Weighted clusters for the spin-1/2 Heisenberg model on the pendant-spin trellis lattice, J = (1, 1, 0.6, 0.3)

Spins 1/2 sit on the infinite trellis lattice with one extra site hanging from every site. Its 2D cell has four sites (A1, A2, B1, B2), and A1(1,0) is A1 shifted by (1,0) cells. Each cell's seven bonds form four symmetry classes:
class 1, J₁ = 1: A1–A1(1,0), A2–A2(1,0) (making chains)
class 2, J₂ = 1: A1–A2, A1–A2(1,0) (making chains)
class 3, J₃ = 0.6: A1–A2(0,1) (making dimers)
class 4, J₄ = 0.3: A1–B2, A2–B1 (to the pendant sites, making dimers)
H = Σ J Sᵢ·Sⱼ counts each bond once, with ħ = 1. Bound the ground-state energy per site, e.

Bounds are rounded outwards (lower ones down, upper ones up). Unless stated otherwise, gaps and percentages come from the printed numbers.

Let c₁, c₂, c₃, c₄ be the means of ⟨S·S⟩ over each class. Then e = 0.5 c₁ + 0.5 c₂ + 0.15 c₃ + 0.15 c₄. Adding angular momenta shows 2c₁ + c₃ + c₄ ≥ −3/2 on a four-arm star (A1, B2, A1(1,0), A1(−1,0), A2(0,1)), 2c₁ + 2c₂ + c₃ + c₄ ≥ −2 on a six-arm star (A1, A2, B2, A1(1,0), A1(−1,0), A2(1,0), A2(0,1)) and c₁ + 2c₂ ≥ −3/4 on a triangle (A1, A2, A2(1,0)). Multiplying by 0.1, 0.05 and 0.2 and summing gives e ≥ −0.4000.

Any state bounds e from above. These repeat a unit along the given cell vectors, perhaps with commuting or disjoint gates on top, so that interval arithmetic can evaluate them on the infinite lattice.
optimized unit | repeated by | e ≤
20 unentangled spins | (3,−1) (2,1) | −0.2147
20 spins with 35 commuting gates exp(−iθSᶻSᶻ), one a bond, in local axes | (3,−1) (2,1) | −0.2773
one 16-site cluster | (3,1) (1,−1) | −0.2705
one 16-site cluster joined by two 4-site gates | (3,1) (1,−1) | −0.2828

For Anderson's cluster bound, spread one cell's total couplings, 2 for c₁, 2 for c₂, 0.6 for c₃ and 0.6 for c₄, over the matching terms in a cluster, to make an operator W. Averaged over its symmetry copies, ⟨W⟩ = 4e in the ground state, so e ≥ λ/4 for its lowest eigenvalue λ. The weights can be tuned, and other terms added with weights that cancel over equivalent places, since neither changes that average. These are six of 50 clusters tried with tuned weights, each the best trade-off of bound and simplicity in its size range, except III, picked as a weaker contrast:
I, A1 with its six neighbours: A1, A2(0,1), B2, A2, A2(1,0), A1(1,0), A1(−1,0)
II, A1 with its six neighbours and two further sites: A1, A2(0,1), B2, A2, A2(1,0), A1(1,0), A1(−1,0), A1(2,0), A1(−2,0)
III, a class-3 bond with four of its ten neighbours and four further sites: A1, A2(0,1), A2, A1(0,1), A2(1,0), A1(−1,1), B1, B1(1,0), B2(0,1), B2(−1,1)
IV, A1 with its six neighbours and four further sites: A1, A2(0,1), B2, A2, A2(1,0), A1(1,0), A1(−1,0), A2(−1,0), A2(2,0), A1(2,0), A1(−2,0)
V, a triangle with eight of its ten neighbours and two further sites: A1, A2, A2(1,0), A1(1,0), A1(−1,0), A2(−1,0), A2(2,0), A1(0,−1), A1(1,−1), B1, B1(1,0), A1(−1,−1), A1(2,−1)
VI, a triangle with eight of its ten neighbours and three further sites: A1, A2, A2(1,0), A1(0,−1), A1(1,−1), A2(1,−1), A1(1,0), A1(−1,0), A2(−1,0), A2(2,0), B1, B1(1,0), A1(−1,−1), A1(2,−1)

The table has certified lower bounds on e, with the number of free weights in brackets. The gap is from a row's best bound to the best trial state's energy, relative to that energy's magnitude, 0.2828.
cluster | sites | bonds by class | equal weights | tuned weights | added pair terms | added four-site terms | gap | seconds
I | 7 | 3+4+1+1 | −0.3809 | −0.3300 (2) | none free | none free | 17% | <0.1
II | 9 | 5+4+1+1 | −0.4276 | −0.3298 (3) | −0.3266 (5) | −0.3261 (11) | 15% | 0.2
III | 10 | 2+4+1+4 | −0.4984 | none free | none free | none free | 76% | <0.1
IV | 11 | 7+8+1+1 | −0.4028 | −0.3288 (6) | −0.3255 (12) | −0.3220 (108) | 14% | 8
V | 13 | 8+6+4+2 | −0.3946 | −0.3235 (7) | −0.3193 (20) | not run | 13% | 3
VI | 14 | 8+8+4+2 | −0.3932 | −0.3228 (8) | −0.3186 (24) | not run | 13% | 5
On VI, tuned weights close 64% of the gap from −0.3932 and added pair terms 3.8%. The 9 sites of II beat the 10 of III by 0.1723.

Number the sites of VI from 1 to 14. Each row's terms share its weight evenly.
for | terms | equal weight | mean in a ground state of that W | tuned weight
c₁ | 1–7, 1–8 | 0.5 | −0.418 | 0.09
c₁ | 2–3 | 0.25 | −0.117 | 0.87
c₁ | 2–9, 3–10 | 0.5 | −0.185 | 0.9
c₁ | 4–5 | 0.25 | 0.032 | 0.08
c₁ | 4–13, 5–14 | 0.5 | −0.561 | 0.06
c₂ | 1–2, 1–3 | 0.5 | −0.137 | 0.92
c₂ | 2–8, 3–7 | 0.5 | 0.066 | 0.63
c₂ | 4–6, 5–6 | 0.5 | −0.342 | 0.09
c₂ | 7–10, 8–9 | 0.5 | −0.487 | 0.36
c₃ | 2–4, 3–5 | 0.3 | −0.152 | 0.56
c₃ | 9–13, 10–14 | 0.3 | −0.308 | 0.04
c₄ | 2–11, 3–12 | 0.6 | −0.636 | 0.6
Equal weights let c₁ be −0.561 on 4–13 but 0.032 on the equivalent 4–5. Tuning gives these two terms the weights 0.030 and 0.080, and both means become −0.356 in a mixture of the tuned W's lowest states. For total Sᶻ = 0, 1, 2, 3, 4, W's lowest levels are −1.2911, −1.2909, −1.2667, −1.2299, −1.1763, and no other sector goes below the least of them. With these rounded weights, interval Cholesky factorization proves W ≥ −1.2912, so e ≥ −0.3228.

That optimum still tells apart operators that the lattice makes equivalent. Added terms equalize the sets (a), (b) and (c) in turn, each the best of up to four tried, using seven of the 16 further free weights.
set | added terms | mean just before its turn | weight
(a) | S·S on 2–10, 3–9 | 0.134 | 0.116
(a) | S·S on 4–14, 5–13 | 0.195 | 0.025
(a) | S·S on 7–8 | 0.070 | −0.141
(b) | S·S on 2–5, 3–4 | 0.192 | −0.054
(b) | S·S on 2–13, 3–14 | 0.182 | −0.253
(b) | S·S on 4–9, 5–10 | 0.213 | 0.307
(c) | S·S on 1–4, 1–5 | 0.032 | 0.027
(c) | S·S on 2–6, 3–6 | 0.033 | −0.105
(c) | S·S on 4–8, 5–7 | 0.085 | 0.134
(c) | S·S on 7–14, 8–13 | −0.025 | −0.056
The twelve earlier weights are now 0.123, 0.916, 0.902, 0.029, 0.03, 0.935, 0.81, 0.047, 0.208, 0.616, −0.016, 0.6. With this rounding, W ≥ −1.2775, so e ≥ −0.3194, a gain of 0.0034. With unrounded weights, the three steps bring 38%, 23% and 39% of the gain. The table's −0.3186 comes from a separate certificate, with all 24 free weights tuned to seven decimals.

The best lower bound is the table's entry for VI with added pair terms, whose certificate isn't printed. So −0.3186 ≤ e ≤ −0.2828, which is 0.0681 to 0.1039 below the unentangled state's −0.2147. Diagonalizing 20 sites with periods (3,−1) (2,1) gives an uncertified −0.3087.
uncertified mean | optimum of cluster VI | best trial state | difference × coefficient in e
c₁ | −0.3582 | −0.3530 | 0.0026
c₂ | −0.0950 | −0.0679 | 0.0136
c₃ | −0.2896 | −0.1877 | 0.0153
c₄ | −0.3236 | −0.2950 | 0.0043
The last column adds up to 0.0358, which is cluster VI's gap.

Retuning cluster V, without added terms, at other values of J₂ gives these bounds, beside its uncertified means:
J₂ | e ≥ | c₁ | c₂ | c₃ | c₄
0.25 | −0.3031 | −0.42 | −0.02 | −0.28 | −0.33
0.5 | −0.3065 | −0.41 | −0.04 | −0.28 | −0.33
0.75 | −0.3131 | −0.39 | −0.07 | −0.29 | −0.32
1.25 | −0.3385 | −0.32 | −0.14 | −0.30 | −0.32
1.5 | −0.3586 | −0.25 | −0.19 | −0.31 | −0.31
2 | −0.4234 | −0.001 | −0.34 | −0.27 | −0.27
Used as a trial state at another J₂, the original ground state has energy e + (0.5 c₂)(J₂ − 1), which can't be below that row's bound. Since e ≤ −0.2828, J₂ = 2 gives c₂ ≥ (−0.4234 + 0.2828)/0.5 ≥ −0.282 and J₂ = 0.25 gives c₂ ≤ (−0.3031 + 0.2828)/(−0.375) ≤ 0.055.